Ground-state bootstrap of an anharmonic well in a magnetic field

A spinless particle of unit mass and charge moves in ℝ³, with ħ = 1, in a uniform field B = 2 along z. H = ½(p − A)² + V, with A = ½B(−y, x, 0) and
  V = 0.5(x² + y² + z²) + 0.25(x² + y² + z²)² + (x²y² + x²z² + y²z²) + 3x.
Bound the ground energy E₀ on both sides.

Bounds, including those on V and trial energies, are rounded outwards (lower ones down, upper ones up). Widths, growth factors and percentages come from the printed numbers, and keep two significant digits.

Expanded,
  H = 0.5p_x² + 0.5p_y² + 0.5p_z² − xp_y + yp_x + 0.25x⁴ + 1.5x²y² + 1.5x²z² + 0.25y⁴ + 1.5y²z² + 0.25z⁴ + x² + y² + 0.5z² + 3x.
Means are averaged over the symmetries z → −z; y → −y with complex conjugation. The equations of motion are
  i[H, x] = p_x + y
  i[H, y] = p_y − x
  i[H, z] = p_z
  i[H, p_x] = p_y − x³ − 3xy² − 3xz² − 2x − 3
  i[H, p_y] = −p_x − 3x²y − y³ − 3yz² − 2y
  i[H, p_z] = −3x²z − 3y²z − z³ − z
and stationarity gives
  O = y: ⟨p_y⟩ − ⟨x⟩ = 0
  O = p_x: ⟨p_y⟩ − ⟨x³⟩ − 3⟨xy²⟩ − 3⟨xz²⟩ − 2⟨x⟩ − 3 = 0
  O = xy: ⟨xp_y⟩ + ⟨yp_x⟩ − ⟨x²⟩ + ⟨y²⟩ = 0
  O = xp_x: ⟨p_x²⟩ + ⟨xp_y⟩ + ⟨yp_x⟩ − ⟨x⁴⟩ − 3⟨x²y²⟩ − 3⟨x²z²⟩ − 2⟨x²⟩ − 3⟨x⟩ = 0
  O = yp_y: ⟨p_y²⟩ − ⟨xp_y⟩ − ⟨yp_x⟩ − 3⟨x²y²⟩ − ⟨y⁴⟩ − 3⟨y²z²⟩ − 2⟨y²⟩ = 0
No operator lowers the ground energy, so ⟨O†[H, O]⟩ ≥ 0:
  O = x − iy: −⟨xp_y⟩ + ⟨yp_x⟩ + ⟨x²⟩ + ⟨y²⟩ + 1 ≥ 0
  O = p_x + ip_y: −⟨p_x²⟩ − ⟨p_y²⟩ + ⟨x³p_y⟩ − 3⟨x²yp_x⟩ + 3⟨xy²p_y⟩ + 3⟨xz²p_y⟩ − ⟨y³p_x⟩ − 3⟨yz²p_x⟩ + 2⟨xp_y⟩ − 2⟨yp_x⟩ + 3⟨p_y⟩ + 3⟨x²⟩ + 3⟨y²⟩ + 3⟨z²⟩ + 2 ≥ 0
  O = p_x − ip_y: ⟨p_x²⟩ + ⟨p_y²⟩ − ⟨x³p_y⟩ + 3⟨x²yp_x⟩ − 3⟨xy²p_y⟩ − 3⟨xz²p_y⟩ + ⟨y³p_x⟩ + 3⟨yz²p_x⟩ − 2⟨xp_y⟩ + 2⟨yp_x⟩ − 3⟨p_y⟩ + 3⟨x²⟩ + 3⟨y²⟩ + 3⟨z²⟩ + 2 ≥ 0
  O = p_x − ix: −⟨p_x²⟩ + ⟨xp_y⟩ − ⟨yp_x⟩ − ⟨x⁴⟩ − 3⟨x²y²⟩ − 3⟨x²z²⟩ − 0.5⟨x²⟩ + 1.5⟨y²⟩ + 1.5⟨z²⟩ − 3⟨x⟩ + 1.5 ≥ 0
  O = p_z − iz: −⟨p_z²⟩ − 3⟨x²z²⟩ − 3⟨y²z²⟩ − ⟨z⁴⟩ + 1.5⟨x²⟩ + 1.5⟨y²⟩ + 0.5⟨z²⟩ + 1 ≥ 0
Products of x and p are Weyl-ordered.

The lowest Landau level and V ≥ −2.363, which a sum of squares proves, give E₀ ≥ −1.363.

By themselves, squares O†O with O above weight 2 add nothing, since their leading terms can't cancel. They count in the rows that impose both ⟨O†O⟩ ≥ 0 and ⟨O†[H, O]⟩ ≥ 0. The weights are 1 for x, y and z and 2 for each momentum. The table has the least and greatest ⟨H⟩ that the constraints allow, for all O up to a weight, from exactly checked semidefinite duals. The width between them is relative to E₀ − min V ≈ 3.55.

constraints | free moments | lower | upper | width | seconds
squares only | 24 | 1.00 | none | — | 0.03
both, weight 2 | 23 | 1.00 | 1.77 | 0.22 | 0.07
both, weight 3 | 63 | 1.1862 | 1.1990 | 0.0036 | 0.4
both, weight 4 | 131 | 1.189874 | 1.19001 | 3.8×10⁻⁵ | 5
both, weight 5 | 261 | 1.18988925 | 1.18988936 | 3.1×10⁻⁸ | 62

A trial state with 24 oscillator states a mode gives E₀ ≤ 1.18988942. With constraints left out at weight 3, each bound's distance from the opposite end of the best interval, [1.18988925, 1.18988936], grows by the factor in brackets:

restriction | lower | upper
momenta appear in no product | 1.172 (×4.8) | 1.65 (×51)
no O above weight 2 mixes variables | 1.08 (×30) | 1.52 (×36)
⟨O†[H, O]⟩ ≥ 0 only to weight 2, stationarity kept | 1.00 (×51) | 1.77 (×64)
⟨O†O⟩ only to weight 2 | 1.00 (×51) | 1.68 (×54)

With ⟨H⟩ at most the trial state's energy, the constraints bound other means, beside uncertified values.

mean of | certified at weight 3 | an optimum with squares only
L = xp_y − yp_x | [0.7080, 0.7166] | 0.62
x² + y² | [1.1286, 1.1364] | 1.09
x | [−0.8435, −0.8394] | −0.79
x² − y² | [0.7075, 0.7159] | 0.62
(x² + y²)² | [1.981, 2.002] | 1.88

The trial states (x + iy)ᵐ exp(−(x² + y²)/4v − z²/0.88) have energies
  m = 0: 0.25/v + 78593/110000 + 2.66v + 3v² ≤ 2.567 at v = 0.25
  m = 1: 0.5/v − 31407/110000 + 5.32v + 9v² ≤ 3.589 at v = 0.23
At B = 0, weight 3 and a trial state put the ground energy in [0.9645, 0.9698], so the diamagnetic shift is in [0.22008, 0.22539]. Keeping the zero-field state adds B²⟨x² + y²⟩/8 ≈ 0.572, which is 150% above the shift's upper bound. In other fields, at weight 3:

B | E₀ | ⟨xp_y − yp_x⟩
1 | [1.022, 1.038] | [0.3420, 0.3518]
3 | [1.4364, 1.4463] | [1.107, 1.120]
4 | [1.7504, 1.7580] | [1.541, 1.554]